Extinction rate of a population with double branching and death by isolation

Each site of an infinite chain is empty (0) or holds a particle (1). Strings of adjacent sites change as follows:
1 → 0 at rate 1
010 → 111 at rate 0.75
010 → 000 at rate 1
Bound the gap α above the empty state: the supremum of the rates at which the mean particle number decays exponentially from every finite start.

Bounds are rounded outwards (lower ones down, upper ones up). Percentages come from the printed bounds.

Let [w] count the occurrences of a pattern w, with * for any site, and let a prime denote the expected rate of change. Empty sites can be eliminated, as in [10] = [1] − [11]. Then
[1]′ = −0.5[1] − [11] + 0.5[111]
[11]′ = 1.5[1] − 5[11] + 1.5[1*1] − 0.75[1*11] − 0.75[11*1] + 1.5[1111]
[111]′ = 0.75[1] − 1.5[11] + 1.5[1*1] − 3.75[111] − 1.5[11*11] + 1.5[11111]

Lower bounds. These equations need not close. It is enough to find a combination F, at least a multiple of the particle number, with F′ ≤ −γF in every finite configuration; then α ≥ γ.
- F = [1] has F′ = −0.5[1] − [11] + 0.5[111]. On the configurations 1, 11, 101, 111, 1001, 1011, 1101, 1111, −F′/F is 0.50, 1.00, 0.50, 1.00, 0.50, 0.83, 0.83, 1.00. In general −F′ − 0.5F = 0.5[11] + 0.5[011] ≥ 0, so α ≥ 0.5.
- F = 50[1] − 9[11] = 41[1] + 9[01] has F′ = −38.5[1] − 5[11] − 13.5[1*1] + 25[111] + 6.75[1*11] + 6.75[11*1] − 13.5[1111]. On the configurations 1, 11, 101, 111, 1001, 1011, 1101, 1111, −F′/F is 0.77, 0.90, 0.91, 0.86, 0.77, 0.90, 0.90, 0.84. In general −F′ − 0.77F = 0.43[11] + 4.75[011] + 6.75[101] + 6.75[0011] + 6.75[0101] ≥ 0, so α ≥ 0.77.
- F = 15[1] − 4[11] + [111] = 12[1] + 2[01] + [010] has F′ = −12.75[1] + 3.5[11] − 4.5[1*1] + 3.75[111] + 3[1*11] + 3[11*1] − 6[1111] − 1.5[11*11] + 1.5[11111]. On the configurations 1, 11, 101, 111, 1001, 1011, 1101, 1111, −F′/F is 0.85, 0.85, 1.00, 0.84, 0.85, 0.88, 0.88, 0.84. In general −F′ − 0.83F = 0.04[1] + 0.26[01] + 0.08[101] + 0.08[0011] + 1.5[0101] + 1.42[1010] + 1.5[01010] ≥ 0, so α ≥ 0.83.

Upper bounds. Ending the process once its particles span more than 3 sites only speeds the decay. The shapes 1, 11, 101, 111 then have the generator G = [[−2.75,0,0,0.75], [2,−2,0,0], [4,0,−5.5,0], [0,2,1,−3]]. The vector f = (17, 33, 15, 40) has −Gf = (16.75, 32, 14.5, 39) ≤ 0.986f, so α ≤ 0.986. Widths 2, 4, 6, 9, 12 with f optimized give 2.00, 0.880, 0.8561, 0.854272, 0.854242 (the last in 3 s).

An F with F′ ≥ −γF likewise gives α ≤ γ. Linear programs over the patterns up to each length, verified in integers, give:
length | α ≥ | α ≤ | seconds
1 | 0.500 | 1.00 | 0.2
2 | 0.775 | 0.924 | 0.2
3 | 0.8462 | 0.875 | 0.2
4 | 0.85340 | 0.8599 | 0.2
5 | 0.854180 | 0.8557 | 0.3
6 | 0.854230 | 0.85459 | 0.6
8 | 0.854240 | 0.854270 | 13

So 0.854240 ≤ α ≤ 0.854242, a width of under 0.001% of the upper bound. Counts of single sites reach 59% of the upper bound.